Temple's inequality by Wick ordering in two dimensions

(a) A particle in two dimensions has H = −∇² + V with V = 2x⁴ − x²y²/2 + y⁴/10 + 4x² (ħ²/2m = 1). E₀ is its lowest energy. Enclose E₀ from the mean and variance of H in a Gaussian.
(b) As in (a), with V = 2x⁴ − x²y²/2 + y⁴/5 + 4x².
(c) As in (a), with V = 2x⁴ − x²y²/2 + y⁴/4 + 4x².

Bounds are rounded outwards (lower ones down, upper ones up), and energy variances are rounded up. Gaps and percentages come from the rounded numbers as printed.

(a) The ground state is unchanged by every reversal of coordinates that keeps V; let E₁ be the next such level. With V₀ = 4x² + 4y²/9,
  V − V₀ = 2(x² − y²/8)² + (11/160)(y² − 320/99)² − 640/891
V₀'s first such excited state is the one that grows as y² times its Gaussian, at 2 + 2/3 + 4/3 + 4/3 = 16/3, so E₁ ≥ 16/3 − 640/891 > 23/5 = ρ. If E₁ ≥ ρ, then (H − E₀)(H − ρ) ≥ 0, so a state of mean energy η < ρ and variance σ² gives Temple's bounds η − σ²/(ρ − η) ≤ E₀ ≤ η.

If a Gaussian φ² gives x the variance α, the Wick powers :x²: = x² − α, :x³: = x³ − 3αx and :x⁴: = x⁴ − 6αx² + 3α² are orthogonal, with ⟨(:xⁿ:)²⟩ = n!αⁿ. Mixed powers are their products. In them, the constant term of Hφ/φ is η and the rest gives σ².

Take φ = e^(−3x²/2 − y²/2), with variances (1/6, 1/2). Then
  Hφ/φ = 2x⁴ − x²y²/2 + y⁴/10 − 5x² − y² + 4
    = 2:x⁴: − (1/2):x²y²: + (1/10):y⁴: − (13/4):x²: − (47/60):y²: + 43/15
  σ² = 2²(1/54) + (1/2)²(1/36) + (1/10)²(3/2) + (13/4)²(1/18) + (47/60)²(1/2) ≤ 0.99
with 59% of that from :x²:. So η = 43/15 and E₀ ≥ 43/15 − 0.99/(23/5 − 43/15) = 3581/1560 > 2.295.

Take φ = e^(−5x²/4 − 3y²/8), with variances (1/5, 2/3). Then
  Hφ/φ = 2x⁴ − x²y²/2 + y⁴/10 − 9x²/4 − 9y²/16 + 13/4
    = 2:x⁴: − (1/2):x²y²: + (1/10):y⁴: − (11/60):x²: − (21/80):y²: + 1639/600
  σ² = 2²(24/625) + (1/2)²(16/225) + (1/10)²(128/27) + (11/60)²(2/25) + (21/80)²(8/9) ≤ 0.283
with 54% of that from :x⁴:. So η = 1639/600 and E₀ ≥ 1639/600 − 0.283/(23/5 − 1639/600) > 2.580.

So 2.580 ≤ E₀ ≤ 2.732, a gap of 5.6% of the zero-point energy. Numerically (uncertified) E₀ ≈ 2.6911. On the same scale the lower bounds 2.295 and 2.580 miss it by 15% and 4.1%, and the upper bounds 2.867 and 2.732 by 6.5% and 1.5%.

(b) With V₀ = 4x² + y²,
  V − V₀ = 2(x² − y²/8)² + (27/160)(y² − 80/27)² − 40/27
V₀'s first such excited state is the one that grows as y² times its Gaussian, at 2 + 1 + 2 + 2 = 7, so E₁ ≥ 7 − 40/27 > 11/2 = ρ.

Take φ = e^(−3x²/2 − y²/2), with variances (1/6, 1/2). Then
  Hφ/φ = 2x⁴ − x²y²/2 + y⁴/5 − 5x² − y² + 4
    = 2:x⁴: − (1/2):x²y²: + (1/5):y⁴: − (13/4):x²: − (29/60):y²: + 353/120
  σ² = 2²(1/54) + (1/2)²(1/36) + (1/5)²(3/2) + (13/4)²(1/18) + (29/60)²(1/2) ≤ 0.845
with 69% of that from :x²:. So η = 353/120 and E₀ ≥ 353/120 − 0.845/(11/2 − 353/120) = 96203/36840 > 2.611.

Take φ = e^(−5x²/4 − 5y²/12), with variances (1/5, 3/5). Then
  Hφ/φ = 2x⁴ − x²y²/2 + y⁴/5 − 9x²/4 − 25y²/36 + 10/3
    = 2:x⁴: − (1/2):x²y²: + (1/5):y⁴: − (3/20):x²: − (67/900):y²: + 2147/750
  σ² = 2²(24/625) + (1/2)²(36/625) + (1/5)²(1944/625) + (3/20)²(2/25) + (67/900)²(18/25) ≤ 0.299
with 51% of that from :x⁴:. So η = 2147/750 and E₀ ≥ 2147/750 − 0.299/(11/2 − 2147/750) > 2.749.

So 2.749 ≤ E₀ ≤ 2.863, a gap of 4.0% of the zero-point energy. Numerically (uncertified) E₀ ≈ 2.8385. On the same scale the lower bounds 2.611 and 2.749 miss it by 8.0% and 3.2%, and the upper bounds 2.942 and 2.863 by 3.6% and 0.86%.

(c) With V₀ = 4x² + y²,
  V − V₀ = 2(x² − y²/8)² + (7/32)(y² − 16/7)² − 8/7
V₀'s first such excited state is the one that grows as y² times its Gaussian, at 2 + 1 + 2 + 2 = 7, so E₁ ≥ 7 − 8/7 = 41/7 = ρ.

Take φ = e^(−3x²/2 − y²/2), with variances (1/6, 1/2). Then
  Hφ/φ = 2x⁴ − x²y²/2 + y⁴/4 − 5x² − y² + 4
    = 2:x⁴: − (1/2):x²y²: + (1/4):y⁴: − (13/4):x²: − (1/3):y²: + 143/48
  σ² = 2²(1/54) + (1/2)²(1/36) + (1/4)²(3/2) + (13/4)²(1/18) + (1/3)²(1/2) ≤ 0.818
with 72% of that from :x²:. So η = 143/48 and E₀ ≥ 143/48 − 0.818/(41/7 − 143/48) > 2.694.

Take φ = e^(−5x²/4 − y²/2), with variances (1/5, 1/2). Then
  Hφ/φ = 2x⁴ − x²y²/2 + y⁴/4 − 9x²/4 − y² + 7/2
    = 2:x⁴: − (1/2):x²y²: + (1/4):y⁴: − (1/10):x²: − (7/20):y²: + 1171/400
  σ² = 2²(24/625) + (1/2)²(1/25) + (1/4)²(3/2) + (1/10)²(2/25) + (7/20)²(1/2) ≤ 0.32
with 48% of that from :x⁴:. So η = 1171/400 and E₀ ≥ 1171/400 − 0.32/(41/7 − 1171/400) > 2.818.

So 2.818 ≤ E₀ ≤ 2.928, a gap of 3.8% of the zero-point energy. Numerically (uncertified) E₀ ≈ 2.8914. On the same scale the lower bounds 2.694 and 2.818 miss it by 6.8% and 2.5%, and the upper bounds 2.980 and 2.928 by 3.1% and 1.3%.